Moment hierarchy for the mixed-spin (1, 3/2) Heisenberg model on the two-sublattice hyperoctagon lattice

Spins 1 (A sites) and 3/2 (B sites) sit on the infinite hyperoctagon lattice (the cubic three-coordinated net (10,3)-a). Its 3D cell has eight sites (A1 to A4, B1 to B4), and B3(0,0,−1) is B3 shifted by (0,0,−1) cells. Each cell's twelve bonds are equivalent, with J = 1: A1–B1, A1–B2, A1–B3, A2–B1, A2–B3(0,0,−1), A2–B4, A3–B2(1,0,0), A3–B3, A3–B4(0,−1,1), A4–B1, A4–B2(0,1,0), A4–B4(−1,0,0).
H = Σ J Sᵢ·Sⱼ counts each bond once, with ħ = 1. Bound the ground-state energy per site, e.

Bounds and proved ranges are rounded outwards (lower ends down, upper ends up). Gaps and percentages come from the printed numbers.

Let c be the mean of ⟨S·S⟩ over the bonds. Then e = 1.5 c. Squares give a first bound. Their four-spin terms cancel by S×S = iS, and an unbonded pair is given its extreme S·S.
Let S be A1's spin, and L the sum over B1, B2, B3. For U = −5.5 S − L + iS×L and V = 5.5 + S·L,
  0 ≤ U†·U + V² = 90.75 + 30S·L + 3L².
On average S·L = 3c and L² ≤ 24.75, so 90c ≥ −165.
Multiplying by 1/60 gives e ≥ −2.7500.

Any state bounds e from above. These repeat a unit along the given cell vectors, perhaps with commuting or disjoint gates on top, so that interval arithmetic can evaluate them on the infinite lattice.
optimized unit | repeated by | e ≤
eight unentangled spins | (1,0,0) (0,1,0) (0,0,1) | −2.25 + 10⁻⁶
eight spins with 12 commuting gates exp(−iθSᶻSᶻ), one a bond, in local axes | (1,0,0) (0,1,0) (0,0,1) | −2.5691
one 9-site and one 7-site cluster | (1,1,0) (1,0,1) (0,1,1) | −2.4587
one 8-site cluster joined by four 2-site gates | (1,0,0) (0,1,0) (0,0,1) | −2.5853

The matrix ⟨P†Q⟩ over any list of operators is positive semidefinite in every state. A ground state averaged over symmetries keeps its energy, so entries can be equated under translations and 24 point operations, and many vanish or coincide by spin symmetries and time reversal. Optimizing over the remaining entries, or moments, is a semidefinite program, whose dual certificate is verified in interval arithmetic. Lists are centred on A1 and B1, with 1 included, and reach is the sum of an operator's sites' distances from the centre, in bonds. For example, with A1, B1, B2 as sites 0 to 2, the matrix's real part, summed over components, includes
P \ Q | S₀ | S₁ | S₂ | iS₀×S₁ | iS₀×S₂
S₀ | 2 | c | c | −c | −c
S₁ | c | 15/4 | ⟨S₁·S₂⟩ | c | 0
S₂ | c | ⟨S₁·S₂⟩ | 15/4 | 0 | c
iS₀×S₁ | −c | c | 0 | 15/2 − c − ⟨(S₀·S₁)²⟩ | 2⟨S₁·S₂⟩ − Re⟨(S₀·S₁)(S₀·S₂)⟩
iS₀×S₂ | −c | 0 | c | 2⟨S₁·S₂⟩ − Re⟨(S₀·S₁)(S₀·S₂)⟩ | 15/2 − c − ⟨(S₀·S₂)²⟩

rung | operators added (how many at each centre) | moments | e ≥ | relative gap to −2.5853 | seconds
1 | Sᵢ to reach 1 (4+4) | 3 | −4.1080 | 59% | <0.1
2 | Sᵢ to reach 6 (129+129) | 176 | −4.1080 | 59% | 0.2
3 | Sᵢ·Sⱼ on bonds to reach 5 (21+21) | 212 | −4.1080 | 59% | 0.2
4 | Sᵢ×Sⱼ on bonds to reach 7 (45+45) | 376 | −2.7151 | 5.0% | 0.7
5 | rank-2 SᵢSⱼ on bonds to reach 5 (21+21) | 376 | −2.7150 | 5.0% | 0.8
6 | products of spins two steps apart to reach 4 (72+72) | 853 | −2.6654 | 3.1% | 2
7 | three-spin products to reach 3 (36+36) | 1397 | −2.6492 | 2.5% | 3
8 | Sᵢ·Sⱼ on bonds to reach 13 (237+237); Sᵢ×Sⱼ on bonds to reach 11 (150+150); rank-2 SᵢSⱼ on bonds to reach 11 (150+150); products of spins two steps apart to reach 8 (387+387); three-spin products to reach 8 (120+120) | 6446 | −2.6442 | 2.3% | 170
Rank 2 is the symmetric traceless part of the tensor product, and pairs two steps apart get all three products. Three-spin products live on connected triples, as Sᵢ(Sⱼ·Sₖ) and Sᵢ·(Sⱼ×Sₖ). The levels of a bond require c ≥ −2.5, but rungs 1, 2 and 3 have −2.739, −2.739 and −2.739. Rung 4 has −1.810.

Starting from rung 7's −2.6492, each group of operators is either dropped or extended by one shell, and the extensions' gains were used to choose rung 8:
operators | e ≥ if dropped | next reach (how many) | moments | e ≥ if extended
Sᵢ | −2.7022 | 7 (198+198) | 1744 | −2.6492
Sᵢ·Sⱼ on bonds | −2.6596 | 7 (45+45) | 1504 | −2.6492
Sᵢ×Sⱼ on bonds | −2.7361 | 9 (93+93) | 1715 | −2.6487
rank-2 SᵢSⱼ on bonds | −2.6492 | 7 (45+45) | 1504 | −2.6492
products of spins two steps apart | −2.6585 | 6 (162+162) | 1966 | −2.6473
three-spin products | −2.6654 | 5 (48+48) | 1540 | −2.6489
Dropping Sᵢ×Sⱼ on bonds costs most, 0.0869 or 136% of that rung's gap. Of the extensions that were run, that of products of spins two steps apart gains most, 0.0019 or 3.0% of that rung's gap.

Rung 8 raises the −2.7500 worked out above to −2.6442, with a separate certificate that isn't printed. So −2.6442 ≤ e ≤ −2.5853, which is 0.3353 to 0.3942 below the unentangled state's −2.25. Quantum Monte Carlo on 1728 sites at temperature 1/20 gives an uncertified −2.6253 ± 0.0005, 32% of the way from the lower bound to the upper. Minimizing and maximizing a mean under rung 7 and e ≤ −2.5853 bounds it too.
symmetry-averaged mean | rung 8, uncertified | proved range
S·S on A1–A2 (2 steps) | 0.839 | 0.657 to 0.954
S·S on A1–B1(0,−1,0) (3 steps) | −1.219 | −1.493 to −0.820
S·S on A1–B4 (3 steps) | −1.218 | −1.497 to −0.818
S·S on A1–A2(−1,0,0) (4 steps) | 0.750 | 0.389 to 0.968
S·S on A1–A1(1,0,0) (4 steps) | 0.749 | ≥ 0.319